Branching on symmetry in a 2-RDM bound: 6 electrons in 5 orbitals of dimethylformamide with its N–C3 bond stretched to 3.25 Å

Dimethylformamide (C₃H₇NO, SMILES CN(C)C=O, with its heavy atoms numbered from the left), with its N–C3 bond stretched from 1.44 to 3.25 Å. Bond lengths in Å: N–C4 1.34; C4–O 1.21. We keep 6 electrons in 5 localized RHF/6-31G orbitals, and freeze the other 34. Filled in the mean field: 1 = σ(N–C3), 2 = π(C4–O), 3 = π(N–C4). Empty: 4 = σ*(N–C3), 5 = π*(N–C4–O).

H = Σ h_pq E_pq + ½ Σ (pq|rs)(E_pq E_rs − δ_qr E_ps), where E_pq = a_p†a_q + b_p†b_q, and a and b annihilate up and down electrons. Our bounds are for this finite model, defined by these rounded integrals, with h_pq = h_qp, (pq|rs) = (qp|rs) = (rs|pq) and all others zero. All energies are in millihartree.
h11 = −2474, h22 = −2037, h33 = −2415, h44 = −1446, h55 = −1823, h14 = −475, h23 = −56, h25 = 52, h35 = −174
(11|11) = 581, (11|22) = 222, (11|33) = 486, (11|44) = 348, (11|55) = 312, (22|22) = 613, (22|33) = 273, (22|44) = 164, (22|55) = 472, (33|33) = 573, (33|44) = 262, (33|55) = 396, (44|44) = 475, (44|55) = 197, (55|55) = 517
(12|12) = 1, (13|13) = 58, (14|14) = 120, (15|15) = 14, (23|23) = 14, (25|25) = 127, (34|34) = 8, (35|35) = 86, (45|45) = 3
(11|14) = 147, (11|23) = −12, (11|25) = −36, (11|35) = 108, (22|14) = 34, (22|23) = −12, (22|25) = 116, (22|35) = −74, (33|14) = 139, (33|23) = −3, (33|25) = −59, (33|35) = 102, (44|14) = −53, (44|23) = −4, (44|25) = −13, (44|35) = 40, (55|14) = 72, (55|23) = 19, (55|25) = −23, (55|35) = −47
(12|13) = −6, (12|15) = −3, (12|34) = −2, (12|45) = −1, (13|15) = 28, (13|24) = −2, (13|34) = 17, (13|45) = 10, (14|23) = −5, (14|25) = −15, (14|35) = 43, (15|24) = −1, (15|34) = 9, (15|45) = 5, (23|25) = −34, (23|35) = −19, (24|34) = −1, (25|35) = −2, (34|45) = 4

We want a narrow window on the energy E of the lowest singlet. Does symmetry help more than further positivity conditions? The variational 2-RDM (two-electron reduced density matrix) lower bound, or bootstrap, is a semidefinite program. Its unknowns are the one- and two-body moments (expectation values), and it minimizes ⟨H⟩ under conditions that the true state meets. The moments that it finds, the minimizer, need not be those of any state. They can be taken real, and averaged over spin rotations and the changes of orbitals' signs that leave H unchanged. We start with the sum rules ⟨N⟩ = 6, ⟨E_pq N⟩ = 6⟨E_pq⟩ and ⟨S²⟩ = 0, and with ⟨O†O⟩ ≥ 0 for every O that removes two electrons (the P condition), adds two (Q) or moves one (G). Our plan from the start is to branch on a symmetry. In the first step we compare that with some cheap conditions, and then we set a target for the gap. At each later step we try further conditions, going on to larger ones, up to a limit, if none gains much. We shortlist them by their results, and from that list keep the cheapest that meets the target, or else the cheapest that gains at least three quarters as much as the best.

For orbital 1, say, n1 = E11, m1 = 2 − n1, S1 is its spin, and z1, s1 and d1 project on zero, single and double occupation. A configuration lists the number of electrons in each orbital. The upper bound comes from a trial state, here the lowest singlet eigenvector, at −8358.237. Its main configurations, with their weights rounded down, are 22200 92.4%, 02220 2.4%, 20202 1.6%, 12210 1.4%, 12111 0.74%, 22002 0.47%. Numbers are computed in floating point unless they are called proved. Proved bounds are rounded outwards. Unproved energies and gains can be off by 1 in their last digit, as we round them so that they add up. Working uses the printed numbers, an expectation value given without working uses the unrounded moments, and a 0 may be a small number rounded.

Step 1. P, Q and G give −8364.926, which leaves a gap of 6.689. We show a few of the moments, rounded, in units of 10⁻⁴. We mostly pick ones that differ a lot from the trial state's, or that a test below depends on.
moment | meaning | trial state | minimizer
m3 | holes in π(N–C4) | 183 | 703
n4 | electrons in σ*(N–C3) | 772 | 1539
m3n5 | holes in π(N–C4) times electrons in π*(N–C4–O) | 284 | 851
n4n5 | electrons in σ*(N–C3) times electrons in π*(N–C4–O) | 169 | 1181
S3·S4 | spin correlation of π(N–C4) and σ*(N–C3) | 16 | −279
E53 | an electron from π(N–C4) to π*(N–C4–O) | 142 | −86
E52² | a pair from π(C4–O) to π*(N–C4–O) | −2637 | −2974
Against the trial state, the minimizer changes the terms of H that move no electrons by +15.16. Among the others, it saves most on moving an electron from π(N–C4) to π*(N–C4–O) (−4.99), then a pair from π(C4–O) to π*(N–C4–O) (−4.27), then a pair from π(N–C4) to π*(N–C4–O) (−3.99).
With K = n4 + n5 electrons excited, ⟨K(K − 1)⟩/⟨K⟩ would be 1 for double excitations alone. It is 0.96 in the trial state and 1.56 in the minimizer, whose excitations come in larger bunches.

To find the numbered tests, we scan thousands of simple inequalities at the minimizer, and pick a few that it breaks, favouring short ones with a large estimated gain.

(1) An odd number of electrons in π(N–C4), σ*(N–C3) and π*(N–C4–O) leaves a net spin. With Y = m3 + n4 − n5 − 1 and T = S3 + S4 + S5, Y + 2Tz is odd, so its square is at least 1, and averaging over rotations gives 3Y² + 4T² ≥ 3.
⟨Y²⟩ = ⟨1 − m3 − n4 + 3 n5 + 2 z3 + 2 d4 + 2 d5 + 2 m3n4 − 2 m3n5 − 2 n4n5⟩ = 10000 − 703 − 1539 + 3(760) + 2(100) + 2(292) + 2(325) + 2(751) − 2(851) − 2(1181) = 8910
⟨T²⟩ = ⟨¾ s3 + ¾ s4 + ¾ s5 + 2 S3·S4 + 2 S3·S5 + 2 S4·S5⟩ = ¾(503) + ¾(955) + ¾(110) + 2(−279) + 2(−43) + 2(−78) = 376
⟨3Y² + 4T² − 3⟩ = 3(8910) + 4(376) − 30000 = −1766, which is impossible. The trial state gives 4587. Mixing in 1766/6353 ≈ 28% of the trial state would repair it, so alone it can close at most that much of the gap.

Erdahl's T1 condition is ⟨O†O + OO†⟩ ≥ 0 for any sum O of products of three annihilators. The three-body terms cancel. T2 is like T1, but for products of a creator followed by two annihilators. Three sets in braces give the orbitals for each of O's three factors. Doublet or quartet limits O to that spin. We can ask that a few orbitals have a positive reduced density matrix, with only the electron numbers and spins that the other orbitals can complete. Its higher moments are new unknowns, shared with any other condition on those orbitals.
A condition's cost is its number of Lagrange multipliers: one for an equation or inequality, and r(r + 1)/2 for each spin block with r rows, which makes 1000 for P, Q and G. Its least eigenvalue is that of its matrix at the current minimizer, in the moments' units, with a row for each distinct product of operators. Its gain is the rise in the bound when we add it and solve again. A density matrix has a row for each allowed state. Higher moments are chosen to make the least eigenvalue as large as possible, even where kept conditions share them.
To search for good orbitals for a type of condition, we estimate the gains of many choices, solve with up to three of the most promising, and list the best. Other candidates may just take the orbitals of a numbered test. In all we solve with 9 conditions, and list 5.
condition | cost | least eigenvalue | gain
(1) alone | 1 | – | 0.176
quartet T1 | 55 | 0 | 0.000
density matrix of {3,4,5} | 91 | −7.8 | 0.281
quartet T2 on {2,3,5}†{2,4,5}{3,4,5} | 171 | −122 | 2.481
T2 on {1,4}†{2,3,5}{2,3,5} | 192 | −143 | 1.952

Now consider symmetry. Every term of H changes the number of electrons in {1,4} by an even amount, so an eigenstate can be taken to have a definite parity there, which is that of the number of singly occupied orbitals.
{1,4} is even in the trial state, which requires s1 − s4 = 0. The minimizer has ⟨s1 − s4⟩ = 276 − 955 = −679, which shows that it mixes in the other parity.

We can add the density matrix of such a set with both parities, or branch: solve once with only its even states and once with only its odd ones, and take the lower of the two bounds.
orbitals | both parities | even | odd | gain
{1,4} | −8364.594 | −8361.308 | −8330.986 | 3.618
As planned, we branch on {1,4}, which gains more than the best of the conditions above, though we put a low cap on their cost. The density matrix with both parities already gives 0.332 of that gain. Adding all of T1 instead would gain 4.252 at a cost of 875. The odd branch is already above the trial state, so only the even one needs more work, and its gap is 3.071. We set a target of 0.7. From now on, a density matrix keeps only the states that can occur in that branch.

Step 2.
moment | meaning | trial state | minimizer
z1 | σ(N–C3) empty | 259 | 296
m2n4 | holes in π(C4–O) times electrons in σ*(N–C3) | 76 | 687
n4n5 | electrons in σ*(N–C3) times electrons in π*(N–C4–O) | 169 | 757
S1·S5 | spin correlation of σ(N–C3) and π*(N–C4–O) | 19 | 45
E53² | a pair from π(N–C4) to π*(N–C4–O) | −1305 | −1591
⟨K(K − 1)⟩/⟨K⟩ is 1.77, against 0.96 in the trial state.

The negative eigenvalues of the whole T2 matrix, over spin orbitals, add up to −7429 in those units, with most weight on products of the orbitals 1†24 (10%), 4†15 (7%), 4†14 (4%) and 5†24 (4%).

(2) W = 5 S1·S4 − 3 S1·S5 vanishes unless σ(N–C3) has an unpaired electron. If only orbital 4 has one too, W ≥ −15/4, and if only 5 has, W ≥ −¾. If both have, W is ½ in the quartet and −4 or 3 in the doublets. So W ≥ −4 s1.
⟨4 s1 + 5 S1·S4 − 3 S1·S5⟩ = 4(237) + 5(−174) − 3(45) = −57, which is impossible. The trial state gives 50.

(3) This tests the amplitude for moving an electron from σ(N–C3) to σ*(N–C3) with the T2 operators u = E51a4 and v = E51a1, writing (u,v) for ⟨u†v + vu†⟩.
(u,u) = ⟨n4 − ½ m1n4 + ½ m1n5 − ½ n4n5 − 2 S1·S5⟩ = 882 − ½(1421) + ½(655) − ½(757) − 2(45) = 30.5
(v,v) = ⟨1 − m1 − ½ n5 + z1 + ½ m1n5⟩ = 10000 − 829 − ½(635) + 296 + ½(655) = 9477
(u,v) = ⟨½ E41 − ½ E41m1 − ½ E41n5 − ½ E51E45⟩ = ½(−1421) − ½(343) − ½(16) − ½(−64) = −858
For O = 11u + v, (O,O) = 121(30.5) + 9477 + 22(−858) = −5708.5, which is impossible. The trial state gives 1638.

(4) The spin of σ(N–C3) can couple to π*(N–C4–O) only while that holds one electron, and S1·S5 is −¾ in a singlet and ¼ in a triplet. So S1·S5 ≤ ¼ s5.
⟨¼ s5 − S1·S5⟩ = ¼(108) − 45 = −18, which is impossible. The trial state gives 14.4.

T2′ extends T2 by letting each of its two squares add its own single annihilators, on any of the same orbitals, to O. Braces limit O to some orbitals. A triangle inequality says that the probabilities of an occupation pattern on three spin orbitals and of its opposite have a nonnegative sum.
We solve with 15 conditions, and list 9.
condition | cost | least eigenvalue | gain
T2 on {5}†{1}{1,4} | 7 | −24 | 0.204
density matrix of {1,5} | 15 | −9.2 | 0.091
density matrix of {1,4,5} | 33 | −29 | 0.790
(2) for every choice of orbitals | 60 | – | 0.063
T2′ on {1,5} | 81 | −26 | 0.057
doublet T2 on {1,4}†{2,4}{2,5} | 105 | −35 | 0.215
quartet T2 on {2,3,5}†{2,4,5}{3,4,5} | 171 | −36 | 0.975
T2 on {3,5}†{1,4}{2,5} | 172 | −58 | 0.618
all triangle inequalities | 240 | 0.44 | 0.000
We keep the density matrix of {1,4,5}, and the gap falls to 2.281.

Step 3.
moment | meaning | trial state | minimizer
m2n4 | holes in π(C4–O) times electrons in σ*(N–C3) | 76 | 390
n4n5 | electrons in σ*(N–C3) times electrons in π*(N–C4–O) | 169 | 474
S4·S5 | spin correlation of σ*(N–C3) and π*(N–C4–O) | −28 | −5
E52² | a pair from π(C4–O) to π*(N–C4–O) | −2637 | −2736
E53² | a pair from π(N–C4) to π*(N–C4–O) | −1305 | −1544
⟨K(K − 1)⟩/⟨K⟩ is 1.38, against 0.96 in the trial state.

The negative eigenvalues of T2 add up to −3562, led by 2†35 (6%), 3†25 (6%), 1†24 (3%) and 5†45 (3%).

(5) This tests the amplitude for moving an electron from σ(N–C3) to σ*(N–C3) with the T2 operators u = E54a1, v = E31a1, w = E54a4 and x = E21a1.
(u,u) = ⟨n4 − ½ m1n4 + ½ m1n5 − ½ n4n5 − 2 S4·S5⟩ = 140
(v,v) = ⟨½ m3 + z1 − ½ m1m3⟩ = 349
(w,w) = ⟨½ n5 + d4 − ½ n4n5⟩ = 389
(x,x) = ⟨½ m2 + z1 − ½ m1m2⟩ = 383
(u,v) = ⟨½ E13E54⟩ = −180
(u,w) = ⟨½ E41n4 − ½ E41n5 − ½ E51E45⟩ = 190
(u,x) = ⟨½ E12E54⟩ = 76
(v,w) = 0
(v,x) = ⟨−½ E32 + ½ E32m1⟩ = −30
(w,x) = 0
For O = 9u + 4v − 4w − x, (O,O) = 81(140) + 16(349) + 16(389) + 383 + 72(−180) − 72(190) − 18(76) − 32(0) − 8(−30) + 8(0) = −4237, which is impossible. The trial state gives 2737.

We solve with 13 conditions, and list 6.
condition | cost | least eigenvalue | gain
(5) with any coefficients | 10 | −37 | 0.239
density matrix of {2,3} | 15 | −3.7 | 0.031
doublet T2 on {1,4}†{2}{2,3,5} | 55 | −34 | 0.286
T2 on {2,3}†{2,5}{3,5} | 126 | −25 | 0.642
quartet T2 on {2,3,5}†{2,4,5}{3,4,5} | 171 | −32 | 0.792
quartet T2 on {2,3,5}†{1,3,5}{2,3,5} | 171 | −32 | 0.796
We keep T2 on {2,3}†{2,5}{3,5}, and the gap falls to 1.639.

Step 4.
moment | meaning | trial state | minimizer
z3 | π(N–C4) empty | 49 | 58
m2n4 | holes in π(C4–O) times electrons in σ*(N–C3) | 76 | 292
n4n5 | electrons in σ*(N–C3) times electrons in π*(N–C4–O) | 169 | 381
S3·S4 | spin correlation of π(N–C4) and σ*(N–C3) | 16 | 24
E41 | an electron from σ(N–C3) to σ*(N–C3) | −1402 | −1417
Against the trial state, the minimizer changes the terms of H that move no electrons by +3.34. Among the others, it saves most on moving an electron from σ(N–C3) to σ*(N–C3) (−1.64), then a pair from π(C4–O) to π*(N–C4–O) (−1.08), then a pair from π(N–C4) to π*(N–C4–O) (−0.72).
⟨K(K − 1)⟩/⟨K⟩ is 1.24, against 0.96 in the trial state.

The negative eigenvalues of T2 add up to −2135, led by 2†35 (5%), 1†24 (5%), 2†24 (4%) and 4†15 (4%).

(6) The spin of σ*(N–C3) can couple to π(N–C4) only while that holds one electron. So S3·S4 ≤ ¼ s3.
⟨¼ s3 − S3·S4⟩ = ¼(82) − 24 = −3.5, which is impossible. The trial state gives 5.4. So alone it can close at most 3.5/8.9 ≈ 39% of the gap.

We solve with 10 conditions, and list 5.
condition | cost | least eigenvalue | gain
(6) alone | 1 | – | 0.010
density matrix of {3,4} | 15 | −1.6 | 0.010
T2′ on {1,2} | 81 | 28 | 0.000
density matrix of {1,2,4,5} | 154 | −12 | 1.086
quartet T2 on {2,3,5}†{1,4,5}{3,4,5} | 171 | −12 | 0.410
We keep the density matrix of {1,2,4,5}, and the gap falls to 0.553.

That meets the target. Without branching, the same additions and the density matrix of {1,4} with both parities would leave 1.823. For comparison, the even branch would leave 1.172 with all of T1 at a cost of 875, or 0.004 with all of T2′ at a cost of 10455.

For the conditions that we kept, the Lagrange multipliers write H as a constant plus terms with nonnegative expectation values (a sum-of-squares certificate, too long to print). Rounding them and the trial state, checking in exact arithmetic and rounding the result outwards proves that the odd branch is at least −8330.987, and that −8358.791 ≤ E ≤ −8358.237.
Evaluating the certificate in the trial state shows where the remaining gap is, rounded so as to add up: 0.002 in P, 0.028 in Q, 0.491 in G, 0.001 in the density matrix of {1,4,5}, 0.002 in T2 on {2,3}†{2,5}{3,5} and 0.029 in the density matrix of {1,2,4,5}. The other condition has under 0.001.